Two electrons in a prolate quantum dot

Two electrons in a trap with frequencies 1.2, 1.2 and 1 have the relative Hamiltonian H = p² + ¼[1.44(x² + y²) + z²] + λ/r on ℝ³, in oscillator units, with λ = 14. E₁ ≤ E₂ ≤ … are its singlet levels that are even in z, with angular momentum 0 about that axis.

Bounds, including ρ, are rounded outwards (lower ones down, upper ones up). Gaps come from the printed numbers.

At λ = 0, the levels (i + ½) + 1.2(j + 1), with i even and j = 0, 2, …, begin with 1.7 at (0, 0), 3.7 at (2, 0), 4.1 at (0, 2), 5.7 at (4, 0), 6.1 at (2, 2), 6.5 at (0, 4), 7.7 at (6, 0), 8.1 at (4, 2), 8.5 at (2, 4), 8.9 at (0, 6) and 9.7 at (8, 0). The tangent 14/r ≥ 21/3.06 − 7r²/3.06³ takes 0.97722 off each squared trap frequency, leaving modes 0.1509 and 0.6803. So E₁ ≥ 7.618 from 6.8627 + 0.5 × 0.1509 + 1 × 0.6803 and E₂ ≥ 7.920 from 6.8627 + 2.5 × 0.1509 + 1 × 0.6803.

Trial functions are rᵏ Y(l, m = 0) exp(−0.275r²), with θ the angle from the z axis and |l| ≤ k ≤ D. H sends rᵏ to [l(l + 1) − k(k + 1)]rᵏ⁻² + λrᵏ⁻¹ + (1.1k + 1.65)rᵏ + (0.0575 − 0.11 cos²θ)rᵏ⁺², and between l = 0, 2 and 4, cos²θ has diagonal 1/3, 11/21, 39/77 and couplings √(4/45) and √(16/245).

Levels rise with λ, and if Eₙ₊₁ ≥ ρ, a state with mean η < ρ and variance σ² proves Eₙ ≥ η − σ²/(ρ − η). So start from E₁₁ ≥ 9.7, and raise λ while the Ritz value of E₁₀ (D = 28) stays under that.
λ | Ritz values just below η | η − σ²/(ρ − η) | from here on
1.5 | 7.30, 8.25, 8.62, 9.04 | 9.6131 − (2.0×10⁻²⁵)/(9.7 − 9.6131) | E₁₀ ≥ 9.613
3 | 7.28, 8.06, 8.75, 9.12 | 9.5583 − (5.1×10⁻²⁵)/(9.613 − 9.5583) | E₉ ≥ 9.558
4 | 7.21, 7.66, 8.53, 9.07 | 9.4499 − (2.5×10⁻²⁴)/(9.558 − 9.4499) | E₈ ≥ 9.449
5 | 6.85, 7.55, 8.04, 8.98 | 9.37702 − (1.04×10⁻²³)/(9.449 − 9.37702) | E₇ ≥ 9.377
5.75 | 6.17, 7.20, 7.80, 8.31 | 9.3008 − (3.2×10⁻²⁵)/(9.377 − 9.3008) | E₆ ≥ 9.3
8.25 | 6.24, 7.11, 8.24, 8.61 | 9.2169 − (1.3×10⁻²⁵)/(9.3 − 9.2169) | E₅ ≥ 9.216
10 | 6.93, 7.74, 8.90 | 9.1595 − (1.6×10⁻²⁵)/(9.216 − 9.1595) | E₄ ≥ 9.159
10.5 | 7.12, 7.92 | 9.08301 − (3.14×10⁻²⁵)/(9.159 − 9.08301) | E₃ ≥ 9.083
13.75 | 8.28 | 9.0291 − (2.3×10⁻²⁵)/(9.083 − 9.0291) | E₂ ≥ 9.029

At λ = 14, take ρ = 9.029. The same inequality, Temple's, now bounds E₁ from the unrounded η and σ². E₁'s gap is relative to its Coulomb shift 6.66.
D | functions | E₁ | σ² for E₁ | gap | time
4 | 9 | [8.23, 8.38] | 0.094 | 2.3% | 7 ms
6 | 16 | [8.3607, 8.3631] | 0.0016 | 0.036% | 10 ms
8 | 25 | [8.362867, 8.362891] | 1.5×10⁻⁵ | 0.00036% | 10 ms
12 | 49 | [8.362888780, 8.362888782] | 7.6×10⁻¹⁰ | 3.0×10⁻⁸% | 20 ms
Neither 3.7 nor 7.920 could have served as Temple's ρ for E₁. E₁'s trial state has weights 0.7639, 0.2284, 0.0076, 0.0001 in l = 0, 2, 4, 6, and under 0.0001 in each other l.